The best order of 5 unequal inverse-square repellers in a linear harmonic trap

5 classical particles move on the x axis: 2 of kind A (charge q = 2, trap energy x²), 1 of kind B (charge q = 4, trap energy 2x²) and 2 of kind C (charge q = 9, trap energy 4.5x²). A pair at distance r adds qq′/r². Find the order in the ground state, and enclose its energy E₀.

Bounds, including the cost of other orders, are rounded outwards (lower ones down, upper ones up), and the closest rival's energy down and its slack up. Percentages come from the printed bounds.

Clusters first. Write each trap energy as kx²/2. The k total 26, so Lagrange's identity bounds the trap energy below by Σ_pairs kk′r²/52, and each pair can be minimized alone.
pair | number | energy | best r | minimum
AA | 1 | (1/13)r² + 4/r² | 2.685 | 1.1094
AB | 2 | (2/13)r² + 8/r² | 2.685 | 2.2188
AC | 4 | (9/26)r² + 18/r² | 2.685 | 4.9923
BC | 2 | (9/13)r² + 36/r² | 2.685 | 9.9846
CC | 1 | (81/52)r² + 81/r² | 2.685 | 22.4654
So E₀ ≥ 67.95. The sum of a triple's three such pair energies has the minimum (certified as below) ABA 6.469 (×1), ACA 12.166 (×2), ACB 19.210 (×4), ACC 36.468 (×2), BCC 50.005 (×1). Each pair lies in 3 triples, and dividing the total by 3 gives E₀ ≥ 76.86. The 5 clusters of 4, divided by 3, give 85.43.

In a fixed order each pair energy is convex in x′ − x, so it lies above its tangent at trial positions, a constant force 2qq′/r³. The particles then decouple. With G the net force on one from the others, minimizing kx²/2 − Gx gives E ≥ E_trial − Σ (kx − G)²/(2k) for that whole order. Take ABCCA at −3.65, −2.25, −0.5, 1.56, 3.38. For each later particle, a row gives the distance, the pair energy and the force on that particle.
A₁ | 1.4, 4.0816, 5.8309 | 3.15, 1.8141, 1.1518 | 5.21, 0.6631, 0.2546 | 7.03, 0.0809, 0.023
B₂ | 1.75, 11.7551, 13.4344 | 3.81, 2.48, 1.3018 | 5.63, 0.2524, 0.0897
C₃ | 2.06, 19.0876, 18.5316 | 3.88, 1.1957, 0.6163
C₄ | 1.82, 5.4341, 5.9716
particle | G | kx | slack
A₁ | −7.2603 | −7.3 | 0.00039
B₂ | −8.995 | −9 | 3.1×10⁻⁶
C₃ | −4.5617 | −4.5 | 0.00021
C₄ | 14.1164 | 14.04 | 0.00032
A₅ | 6.7006 | 6.76 | 0.00088
The rows' pair energies sum to 6.6397 + 14.4875 + 20.2833 + 5.4341, and the trap adds 46.9481. The minimum for ABCCA is therefore in [93.7908, 93.7928].

trial for ABCCA | lower | upper | gap/E₀
equal spacing 1.8 from −3.9, matched to the equilibrium | 76 | 97 | 22%
equilibrium rounded to 0.1 | 93.18 | 93.86 | 0.73%
equilibrium rounded to 0.01 | 93.7908 | 93.7928 | 0.0021%
equilibrium rounded to 0.001 | 93.79231 | 93.79251 | 0.00021%
Measured from the final upper bound, the cluster bounds leave 28%, 18% and 8.9%.

The closest rival, AACCB, taken at −3.7, −2.55, −0.99, 1.06, 2.96, has the unbalanced forces −0.057, 0.017, 0.229, −0.134, −0.025, so it can't go below its energy less its slack, 94.227 − 0.005 = 94.222. Certifying all 16 orders (up to reflection) at their equilibria, in interval arithmetic, took 0.03 s.
rank | order | spacings | E, at least
1 | ABCCA | 1.40, 1.75, 2.06, 1.82 | 93.79248
2 | AACCB | 1.15, 1.56, 2.04, 1.90 | 94.227
3 | ACCAB | 1.81, 2.05, 1.47, 1.24 | 95.48
4 | ACBCA | 1.80, 1.64, 1.64, 1.80 | 96.11
5 | ACACB | 1.79, 1.40, 1.39, 1.88 | 96.78
6 | AABCC | 1.12, 1.19, 1.66, 2.10 | 98.09
7 | AACBC | 1.15, 1.55, 1.63, 1.68 | 98.59
8 | ABCAC | 1.39, 1.73, 1.40, 1.43 | 98.69
9 | ABACC | 1.36, 1.13, 1.39, 2.09 | 98.92
10 | BACAC | 1.23, 1.45, 1.39, 1.43 | 100.44
11 | BAACC | 1.18, 0.91, 1.37, 2.08 | 101.19
12 | ACBAC | 1.79, 1.60, 1.06, 1.39 | 101.99
13 | ACABC | 1.78, 1.36, 1.05, 1.64 | 102.13
14 | BCAAC | 1.86, 1.33, 0.87, 1.37 | 103.10
15 | CABAC | 1.37, 1.04, 1.04, 1.37 | 108.23
16 | CAABC | 1.35, 0.84, 1.01, 1.61 | 108.98
The first equilibrium's energy is at most 93.79249. So 93.79248 ≤ E₀ ≤ 93.79249, and the ground state is ABCCA. Any inequivalent order costs at least 0.43 more, about 0.46% of E₀.